Blume–Emery–Griffiths model on the diamond lattice, with J₁, J₂, J₃, K₁ and D

The infinite diamond lattice has sites (0,0,0), (1,1,1), repeated with periods (2,2,0), (2,0,2) and (0,2,2), with metric R² = x² + y² + z². Each site has a spin S = 0 or ±1, and H = Σ J SᵢSⱼ + Σ K Sᵢ²Sⱼ² + Σ D Sᵢ², counting each pair once, with couplings labelled by symmetry class.

class | R² | example | pairs per site
1 | 3 | (0,0,0) to (1,1,1) | 2
2 | 8 | (0,0,0) to (2,2,0) | 6
3 | 11 | (0,0,0) to (−3,1,1) | 6

Bound the ground-state energy per site, E₀, for (J₁, J₂, J₃, K₁, D) = (8, −3, −2, 7, 15), (3, 1, −1, −1, −1), (12, 3, 1, 6, 2), (4, 2, 1, −4, 1), (6, 2, 1, 4, 3), (8, 2, −1, 2, 7) and (10, 7, 7, −8, 29).

With spatial averages Q = ⟨S²⟩, C = ⟨SᵢSⱼ⟩ and X = ⟨Sᵢ²Sⱼ²⟩, the energy per site is E = 2J₁C₁ + 6J₂C₂ + 6J₃C₃ + 2K₁X₁ + DQ. An inequality that holds in every state of a small cluster can be averaged over all the cluster's symmetry images. That makes it a linear constraint on these moments in any configuration, periodic or not. Below, a, b, c, … are the values on a cluster's sites, in order, and brackets give the classes of their pairs. Each step adds a constraint that the last optimum violates, and minimizes E again. The steps were picked from a wider search, with the final certificate known.

For (8, −3, −2, 7, 15), E = 15Q + 16C₁ − 18C₂ − 12C₃ + 14X₁. Term by term, E ≥ −46 at the moments (Q, C₁, C₂, C₃, X₁) = (0, −1, 1, 1, 0).
On the pair a (0,0,0), b (2,2,0) [in class 2], the integer N = b−a has ⟨N⟩ = 0 and ⟨N²⟩ = 2Q − 2C₂, so N(N−1) ≥ 0 gives L₁ = Q − C₂ ≥ 0. It was −1 at the last optimum; now linear programming gives E ≥ −31 at (1, −1, 1, 1, 0).
On (0,0,0), (1,1,1) [in class 1], ab + a²b² ≥ 0 in all 3² states, so L₂ = C₁ + X₁ ≥ 0. It was −1; now E ≥ −17 at (1, −1, 1, 1, 1).
On the right triangle a (0,0,0), b (−2,2,0), c (1,1,1) [ac in class 1; ab in 2; bc in 3], (a−2b+c)(a−2b+c−1) ≥ 0 gives L₃ = 3Q + C₁ − 2C₂ − 2C₃ ≥ 0. It was −2; now E ≥ −9 at (1, 0, 1, 1/2, 0).
On the sites of L₂, −a² − b² + a²b² ≥ −1 in all 3² states, so L₄ = 1 − 2Q + X₁ ≥ 0. It was −1; now E ≥ −5 at (1, −1, 1, 0, 1).
On the sites of L₃, (2a−3b+c)(2a−3b+c−1) ≥ 0 gives L₅ = 7Q + 2C₁ − 6C₂ − 3C₃ ≥ 0. It was −1; now E ≥ −4 at (1/2, 0, 5/12, 1/3, 0).
On the sites of L₃, 2b² − 2ab + ac − 2bc + a²c² ≥ 0 in all 3³ states, so L₆ = 2Q + C₁ − 2C₂ − 2C₃ + X₁ ≥ 0. It was −1/2; now E ≥ −3 at (1, −1, 2/3, 1/3, 1).
On the sites of L₃, a² + b² − 2ab + ac − bc ≥ 0 in all 3³ states, so L₇ = 2Q + C₁ − 2C₂ − C₃ ≥ 0. It was −2/3; now E ≥ −3/2 at (1/2, 0, 1/2, 0, 0).
The certificate is E + 3/2 = 7L₂ + (3/2)L₄ + 3L₆ + 6L₇ + (5/2)X₁, in which no term is negative. From above, a search of periodic cells suggests S = +1 where x ≡ 0 mod 2; otherwise S = 0 (2-site cell). Per cell SᵢSⱼ sums to 0 over 4, 6 over 12 and 0 over 12 pairs, which matches the optimum, so E₀ = −3/2.
Relative to the ordering energy (a uniformly random configuration’s energy minus this one’s), 146/9 + 3/2 = 319/18, the gap went 251%, 166%, 87%, 42%, 20%, 14%, 8.5%, 0, and dropping one constraint reopens it to 39% (L₂), 8.5% (L₄), 8.5% (L₆) or 8.5% (L₇). For general couplings the multipliers are 2J₁ + 3J₂ on L₂, (−6J₂ − D)/2 on L₄, 3J₂ − 6J₃ on L₆, 6J₃ − 6J₂ on L₇ and (12J₃ + 4K₁ + D − 4J₁ − 6J₂)/2 on X₁. Varying J₃ alone, the proof holds for −29/12 ≤ J₃ ≤ −3/2.

For (3, 1, −1, −1, −1), E = −Q + 6C₁ + 6C₂ − 6C₃ − 2X₁. With L₁ to L₇, E ≥ −21 at (1, −1, −1, 1, 1).
On (0,0,0), (2,2,0), (3,−1,1) [ab in 2; ac, bc in 3], (a+b−2c)(a+b−2c−1) ≥ 0 gives L₈ = 3Q + C₂ − 4C₃ ≥ 0. It was −2; now E ≥ −18 at (1, −1, −1, 1/2, 1).
On (0,0,0), (2,2,0), (1,1,1) [ac, bc in 1; ab in 2], a² + b² + 2c² + 2ab + 2ac + 2bc − a²c² − b²c² ≥ 0 in all 3³ states, so L₉ = 2Q + 2C₁ + C₂ − X₁ ≥ 0. It was −2; now E ≥ −12 at (1, 0, −1, 1/2, 1).
On the sites of L₈, ab − ac − bc ≥ −1 in all 3³ states, so L₁₀ = 1 + C₂ − 2C₃ ≥ 0. It was −1; now E ≥ −9 at (1, −2/3, 1/3, 2/3, 1).
The certificate is E + 9 = L₄ + 3L₉ + 3L₁₀ + 5(1 − Q). Take S = −1 where x + y − z ≡ 0, 5 mod 8; otherwise S = +1 (4-site cell). Per cell SᵢSⱼ sums to −4 over 8, 0 over 24 and 12 over 24 pairs, and the moments are (1, −1/2, 0, 1/2, 1), so E₀ = −9.
Relative to the ordering energy, −14/9 + 9 = 67/9, the gap went 161%, 121%, 40%, 0, and dropping one constraint reopens it to 9.0% (L₄), 81% (L₉) or 40% (L₁₀). The simpler choice of S = 0 everywhere has moments (0, 0, 0, 0, 0), so the certificate's nonzero terms are L₄ = 1, L₁₀ = 1 and 1 − Q = 1, and it lies 1 + 3·1 + 5·1 = 9 above the lower bound.

For (12, 3, 1, 6, 2), E = 2Q + 24C₁ + 18C₂ + 6C₃ + 12X₁. With L₁ to L₁₀, E ≥ −23 at (1/2, 0, −1, −1, 0).
On the sites of L₁, a² + b² + 2ab ≥ 0 in all 3² states, so L₁₁ = Q + C₂ ≥ 0. It was −1/2; now E ≥ −18 at (3/5, −1/5, −3/5, −1, 1/5).
On the tetrahedron a (0,0,0), b (2,2,0), c (1,1,1), d (2,0,2) [ac, bc, cd in 1; ab, ad, bd in 2], 2ab + 3ac + 2ad + 3bc + 2bd + 3cd + a²c² + b²c² + c²d² ≥ −2 in all 3⁴ states, so L₁₂ = 2 + 9C₁ + 6C₂ + 3X₁ ≥ 0. It was −14/5; now E ≥ −34/3 at (1/3, 0, −1/3, −1, 0).
On the centred tetrahedron a (0,0,0), b (2,2,0), c (1,1,1), d (2,0,2), e (0,2,2), add these lines, whose means follow the arrows:
  2c² + a² + b² + d² + e² → 6Q
  3(ac + bc + cd + ce) → 12C₁
  2(ab + ad + ae + bd + be + de) → 12C₂
Over 3⁵ states the least sum is 0, so L₁₃ = Q + 2C₁ + 2C₂ ≥ 0. It was −1/3; now E ≥ −19/2 at (1/2, 0, −1/4, −1, 0).
On the octahedron a (1,−1,−1), b (2,−2,0), c (0,0,0), d (3,−1,1), e (1,1,1), f (2,0,2), add:
  2(ab + ac + bd + ce + df + ef) → 12C₁
  2(ad + ae + bc + bf + cf + de) → 12C₂
  2(af + be + cd) → 6C₃
  a²b² + a²c² + b²d² + c²e² + d²f² + e²f² → 6X₁
Over 3⁶ states the least sum is −2, so L₁₄ = 1 + 6C₁ + 6C₂ + 3C₃ + 3X₁ ≥ 0. It was −7/2; now E ≥ −8/3 at (2/3, −1/2, 1/6, −1/6, 1/2).
The certificate is E + 8/3 = 5L₂ + (1/3)L₁₂ + 2L₁₃ + 2L₁₄. Take S = −1 where z ≡ 0 mod 3; S = +1 for 2; otherwise S = 0 (6-site cell). Per cell SᵢSⱼ sums to −4 over 12, 0 over 36 and 0 over 36 pairs, and the moments are (2/3, −1/3, 0, 0, 1/3), so E₀ = −8/3.
Relative to the ordering energy, 20/3 + 8/3 = 28/3, the gap went 218%, 164%, 93%, 73%, 0, and dropping one constraint reopens it to 18% (L₂), 1.4% (L₁₂), 7.6% (L₁₃) or 73% (L₁₄). The simpler choice of S = −1 where y ≡ 0 mod 4; S = +1 for 2; otherwise S = 0 (4-site cell) has moments (1/2, 0, −1/6, 0, 0), so the certificate's nonzero terms are L₁₂ = 1 and L₁₃ = 1/6, and it lies (1/3)·1 + 2·(1/6) = 2/3 above the lower bound.

For (4, 2, 1, −4, 1), E = Q + 8C₁ + 12C₂ + 6C₃ − 8X₁. With L₁ to L₁₄, E ≥ −55/3 at (1, 5/6, −1, −1, 1).
On the sites of L₈, ab + ac + bc ≥ −1 in all 3³ states, so L₁₅ = 1 + C₂ + 2C₃ ≥ 0. It was −2; now E ≥ −15 at (1, 1/2, −1, 0, 1).
On (2,−2,0), (0,0,0), (2,0,2) [all pairs in class 2], ab + ac + bc ≥ −1 in all 3³ states, so L₁₆ = 1 + 3C₂ ≥ 0. It was −2; now E ≥ −43/3 at (1, −1/6, −1/3, −1/3, 1).
On a (1,−1,−1), b (2,−2,0), c (0,0,0), d (1,1,1), e (2,0,2), add:
  a² + b² + d² + e² → 4Q
  ab + ac + cd + de → 4C₁
  ad + bc + be + ce → 4C₂
  ae + bd → 2C₃
  −(a²b² + d²e²) → −2X₁
Over 3⁵ states the least sum is 0, so L₁₇ = 2Q + 2C₁ + 2C₂ + C₃ − X₁ ≥ 0. It was −1/3; now E ≥ −13 at (1, 0, −1/3, −1/3, 1).
On a (1,−1,−1), b (0,0,0), c (2,2,0), d (3,−1,1), e (2,0,2), add:
  2c² + a² + b² + d² + e² → 6Q
  2(ab + de) → 4C₁
  3(bc + ce) + 2(ad + be) → 10C₂
  3(ac + cd) + 2(ae + bd) → 10C₃
Over 3⁵ states the least sum is 0, so L₁₈ = 3Q + 2C₁ + 5C₂ + 5C₃ ≥ 0. It was −1/3; now E ≥ −77/6 at (1, −1/24, −1/3, −1/4, 1).
On the sites of L₁₃, add:
  4c² + a² + b² + d² + e² → 8Q
  2(ac + bc + cd + ce) → 8C₁
  2(ab + ad + ae + bd + be + de) → 12C₂
  −(a²c² + b²c² + c²d² + c²e²) → −4X₁
Over 3⁵ states the least sum is 0, so L₁₉ = 2Q + 2C₁ + 3C₂ − X₁ ≥ 0. It was −1/12; now E ≥ −89/7 at (1, −1/14, −2/7, −2/7, 1).
On a (1,−1,−1), b (3,1,−1), c (0,0,0), d (2,2,0), e (3,−1,1), f (1,1,1), g (2,0,2), add:
  a² + b² + c² + d² + e² + g² → 6Q
  ac + bd + cf + df + eg + fg → 6C₁
  ab + ae + af + be + bf + cd + cg + dg + ef → 9C₂
  ad + ag + bc + bg + ce + de → 6C₃
  −(a²c² + b²d² + e²g²) → −3X₁
Over 3⁷ states the least sum is 0, so L₂₀ = 2Q + 2C₁ + 3C₂ + 2C₃ − X₁ ≥ 0. It was −4/7; now E ≥ −11 at (1, −1/2, 0, 0, 1).
The certificate is E + 11 = L₁₉ + 3L₂₀ + 7(1 − Q) + 4(1 − X₁). Take S = −1 where y ≡ 0, 3 mod 4; otherwise S = +1 (4-site cell). Per cell SᵢSⱼ sums to 0 over 8, −8 over 24 and 0 over 24 pairs, and the moments are (1, 0, −1/3, 0, 1), so E₀ = −11.
Relative to the ordering energy, −26/9 + 11 = 73/9, the gap went 90%, 49%, 41%, 25%, 23%, 21%, 0, and dropping one constraint reopens it to 4.1% (L₁₉) or 21% (L₂₀). The simpler choice of S = −1 where x ≡ 1 mod 2; otherwise S = +1 (2-site cell) has moments (1, −1, 1, −1, 1), so the certificate's nonzero term is L₁₉ = 2, and it lies 2 above the lower bound.

For (6, 2, 1, 4, 3), E = 3Q + 12C₁ + 12C₂ + 6C₃ + 8X₁. With L₁ to L₂₀, E ≥ −12/11 at (10/33, 0, −5/33, −1/33, 0).
On the sites of L₂₀, add:
  4(a² + b² + e²) → 12Q
  4(ac + bd + eg) + 3(cf + df + fg) → 21C₁
  8(ab + ae + be) + 6(af + bf + ef) + 2(cd + cg + dg) → 48C₂
  4(ad + ag + bc + bg + ce + de) → 24C₃
  c²f² + d²f² + f²g² → 3X₁
Over 3⁷ states the least sum is −2, so L₂₁ = 2 + 12Q + 21C₁ + 48C₂ + 24C₃ + 3X₁ ≥ 0. It was −26/11; now E ≥ −1/2 at (5/36, 0, −5/72, −1/72, 0).
The certificate is E + 1/2 = (27/4)L₂ + (1/4)L₂₁ + (1/2)X₁. Take S = −1 where y ≡ 0 mod 4; S = +1 for 2; otherwise S = 0 (4-site cell). Per cell SᵢSⱼ sums to 0 over 8, −4 over 24 and 0 over 24 pairs, and the moments are (1/2, 0, −1/6, 0, 0), so E₀ = −1/2.
Relative to the ordering energy, 50/9 + 1/2 = 109/18, the gap went 9.8%, 0, and dropping one constraint reopens it to 16% (L₂) or 9.8% (L₂₁). The simpler choice of S = 0 everywhere has moments (0, 0, 0, 0, 0), so the certificate's nonzero term is L₂₁ = 2, and it lies (1/4)·2 = 1/2 above the lower bound.

For (8, 2, −1, 2, 7), E = 7Q + 16C₁ + 12C₂ − 6C₃ + 4X₁. With L₁ to L₂₁, E ≥ −130/51 at (12/17, −26/51, 8/51, 29/51, 28/51).
On a (1,−1,−1), b (−1,1,−1), c (0,0,0), d (2,2,0), e (−1,−1,1), f (1,1,1), g (2,0,2), k (0,2,2), add:
  2(c² + f²) + a² + b² + d² + e² + g² + k² → 10Q
  8cf + 4(ac + bc + ce + df + fg + fk) → 32C₁
  2(ab + ae + be + dg + dk + gk) + af + bf + cd + cg + ck + ef → 18C₂
  −2(ad + ag + bd + bk + eg + ek) → −12C₃
  2c²f² + a²c² + b²c² + c²e² + d²f² + f²g² + f²k² → 8X₁
Over 3⁸ states the least sum is −4, so L₂₂ = 2 + 5Q + 16C₁ + 9C₂ − 6C₃ + 4X₁ ≥ 0. It was −124/51; now E ≥ −76/49 at (26/49, −3/49, −10/49, 17/49, 3/49).
On a (2,0,−2), b (2,−2,0), c (4,0,0), d (1,1,1), e (0,2,2) [de in 1; ab, ac, bc in 2; ad, bd, cd in 3; ae, be, ce in a further class 6, with R² = 24], N = a+b+c−2d−e has ⟨N⟩ = 0 and ⟨N²⟩ = 8Q + 4C₁ + 6C₂ − 12C₃ − 6C₆, so N(N−1) ≥ 0 gives 4Q + 2C₁ + 3C₂ − 6C₃ − 3C₆ ≥ 0. On a (2,0,−2), b (1,−1,−1), c (4,0,0), d (2,2,0), e (3,−1,1), f (1,1,1), g (0,−2,2) [ab, ce, df in 1; ac, ad, be, bf, cd, ef in 2; ae, af, bc, bd, bg, cf, de, eg, fg in 3; ag, cg, dg in 6], N = 2b+2e+2f−a−c−d−3g has ⟨N⟩ = 0 and ⟨N²⟩ = 24Q − 12C₁ + 30C₂ − 60C₃ + 18C₆, so N(N−1) ≥ 0 gives 4Q − 2C₁ + 5C₂ − 10C₃ + 3C₆ ≥ 0. Adding these two cancels C₆ and leaves 8Q + 8C₂ − 16C₃ ≥ 0, or L₂₃ = Q + C₂ − 2C₃ ≥ 0. It was −18/49; now E ≥ −1 at (4/11, −3/11, 1/11, 5/22, 3/11).
The certificate is E + 1 = 2L₂ + 3L₁₃ + (1/2)L₂₂ + (3/2)L₂₃. Take S = −1 at (0,0,0), (1,5,1); S = +1 at (0,4,0), (1,1,1); otherwise S = 0, with periods (2,0,2), (2,4,−2), (−2,4,2) (8-site cell). Per cell SᵢSⱼ sums to −4 over 16, 0 over 48 and 12 over 48 pairs, and the moments are (1/2, −1/4, 0, 1/4, 1/4), so E₀ = −1.
Relative to the ordering energy, 58/9 + 1 = 67/9, the gap went 21%, 7.4%, 0, and dropping one constraint reopens it to 4.6% (L₂), 6.7% (L₁₃), 11% (L₂₂) or 7.4% (L₂₃). The simpler choice of S = 0 everywhere has moments (0, 0, 0, 0, 0), so the certificate's nonzero term is L₂₂ = 2, and it lies (1/2)·2 = 1 above the lower bound.

For (10, 7, 7, −8, 29), E = 29Q + 20C₁ + 42C₂ + 42C₃ − 16X₁. With L₁ to L₂₃, E ≥ −41/3 at (1/3, 1/3, 1/3, −2/3, 1).
On the sites of L₃, a² + c² + ab + ac + bc − a²c² ≥ 0 in all 3³ states, so L₂₄ = 2Q + C₁ + C₂ + C₃ − X₁ ≥ 0. It was −1/3; now E ≥ −25/2 at (1/2, 1/2, 0, −1/2, 1).
On the sites of L₂, a² + b² − 2a²b² ≥ 0 in all 3² states, so L₂₅ = Q − X₁ ≥ 0. It was −1/2; now E ≥ −979/111 at (91/111, 41/111, −31/111, −40/111, 91/111).
On a cluster of 11 sites, optimized weights (not listed), checked on all 3¹¹ states, give L₂₆ = 34Q + 14C₁ + 33C₂ + 36C₃ − 17X₁ ≥ 0. It was −114/37; now E ≥ −7 at (1, −1, 1, −1, 1).
The certificate is E + 7 = 4L₄ + 3L₂₀ + L₂₆ + 3(1 − Q). Take S = −1 where x ≡ 1 mod 2; otherwise S = +1 (2-site cell). Per cell SᵢSⱼ sums to −4 over 4, 12 over 12 and −12 over 12 pairs, which matches the optimum, so E₀ = −7.
Relative to the ordering energy, 110/9 + 7 = 173/9, the gap went 35%, 29%, 9.5%, 0, and dropping one constraint reopens it to 2.5% (L₄), 5.9% (L₂₀) or 9.5% (L₂₆).

The searches whose results were kept took 0.7 s.